Vibrational levels v = 0 to 7 of ¹⁵N¹⁸O⁻

The ³Σ⁻ state of ¹⁵N¹⁸O⁻, not rotating and with electron spin ignored, is modelled in cm⁻¹ on the whole line by

H = −9.972 d²/dx² + V, V = 45610y² − 1000y³ + 3200y⁴ + 4300y⁵ + 1900y⁶, y = 1 − e⁻ˣ < 1.

Here x = 2.2(r − 1.269) for a bond length r in Å, and the reduced mass 8.1817 u gives the kinetic coefficient K = 9.972. V was fitted to B3LYP/def2-TZVPPD energies from 1.08 to 1.62 Å (rms error 0.9 cm⁻¹ about its unrounded minimum) and made to keep a single well outside that range; the rounded numbers define H.

Enclose the eigenvalues E₀ < … < E₇. Could a single Morse curve have these 8 levels? All claims are about this model, not about experiment.

Bounds, including derived ones and any figure marked "at least", are rounded outwards (lower ones down, upper ones up). Unless stated otherwise, widths and differences come from the printed numbers.

A lower bound on E₇ from a trial function needs one on E₈ first. The Morse curve M = 46500(y − 0.0006)² − 59 lies under V, since V − M ≈ 58.98 + 55.8y − 890y² − 1000y³ + 3200y⁴ + 4300y⁵ + 1900y⁶ is never negative for y ≤ 1 (Sturm's theorem). Its levels, 1361.09(v + ½) − 9.972(v + ½)² − 59, are lower bounds by the min–max principle: E₀ ≥ 619.0, E₁ ≥ 1960.1, E₂ ≥ 3281.4, E₃ ≥ 4582.6, E₄ ≥ 5863.9, E₅ ≥ 7125.3, E₆ ≥ 8366.7, E₇ ≥ 9588.2 and E₈ ≥ 10789.7.

As trial functions take φ_v = exp(−(67.62 − v)x − 68.15e⁻ˣ) L_v^(135.24 − 2v)(136.3e⁻ˣ), with L a Laguerre polynomial. They are the eigenfunctions of a Morse curve close to 46314(y − 0.00044)², and their mean energies ε and variances σ² are rational. Kato's inequalities, ε − σ²/(β − ε) ≤ E_v ≤ ε + σ²/(ε − α) for E_(v−1) ≤ α < ε < β ≤ E_(v+1), pass each level's best bound so far to its neighbour. Going down, the first step is 9613.2078 − 426.77/(10789.7 − 9613.2078) for E₇. Going up from E₀ ≤ 672.394, the first step is 2002.8406 + 74.85/1330.4466 for E₁.

v | ε | σ² | lower | upper
0 | 672.3940 | 37.42 | 672.365 | 672.394
1 | 2002.8406 | 74.85 | 2002.783 | 2002.897
2 | 3315.1664 | 137.59 | 3315.060 | 3315.272
3 | 4609.6188 | 190.11 | 4609.469 | 4609.766
4 | 5886.4326 | 209.73 | 5886.266 | 5886.597
5 | 7145.8304 | 206.41 | 7145.664 | 7145.995
6 | 8388.0226 | 238.77 | 8387.827 | 8388.215
7 | 9613.2078 | 426.77 | 9612.845 | 9613.557

Lehmann's method uses all functions at once: if (H − λ)(H − 10789.7) is negative on a j-dimensional space, at least j levels lie between λ and 10789.7, and as at most 8 lie below that, E_(8−j) > λ. Take exp(−(60.62 + k)x − 68.15e⁻ˣ) for k = 0, …, N − 1, which span φ₀ to φ₇ at N = 8. With Ritz values from above, the widths for some of the levels, in parts per million of the fundamental (1330 cm⁻¹), are as follows. The first row is the table above, and the others are taken before rounding. Only the first row's time includes optimizing the exponents.

functions | E₀ | E₁ | E₃ | E₅ | E₆ | E₇ | time
one each | 22 | 86 | 220 | 250 | 290 | 540 | 700 ms
N = 8 | <0.001 | 0.0023 | 1.3 | 22 | 56 | 240 | 9 ms
N = 12 | <0.001 | <0.001 | <0.001 | 0.0043 | 0.021 | 59 | 10 ms
N = 16 | <0.001 | <0.001 | <0.001 | <0.001 | <0.001 | 0.0023 | 20 ms

For v = 4 and 5, ε is provably below E_v (by up to 0.0090), so the mean alone would have been a false upper bound. The best of these enclosures for ¹⁵N¹⁸O⁻, rounded outwards, are:

v | E_v | E_v − 2E_(v−1) + E_(v−2)
0 | [672.3796, 672.3797] | –
1 | [2002.8138, 2002.8139] | –
2 | [3315.1401, 3315.1402] | [−18.1081, −18.1077]
3 | [4609.6057, 4609.6058] | [−17.8609, −17.8605]
4 | [5886.4367, 5886.4368] | [−17.6348, −17.6344]
5 | [7145.8394, 7145.8395] | [−17.4285, −17.4281]
6 | [8388.0011, 8388.0012] | [−17.2412, −17.2408]
7 | [9613.0916, 9613.0917] | [−17.0714, −17.0710]

A Morse spectrum has equal second differences, so these levels are not one. Extrapolating it from the lowest three gives 21E₂ − 35E₁ + 15E₀ for v = 7. That lies in [9605.1496, 9605.1567], and is too low by at least 7.9 cm⁻¹.

Gaps and ratios use the printed bounds unless stated. Intermediate decimals and uncertified values are each rounded from full precision.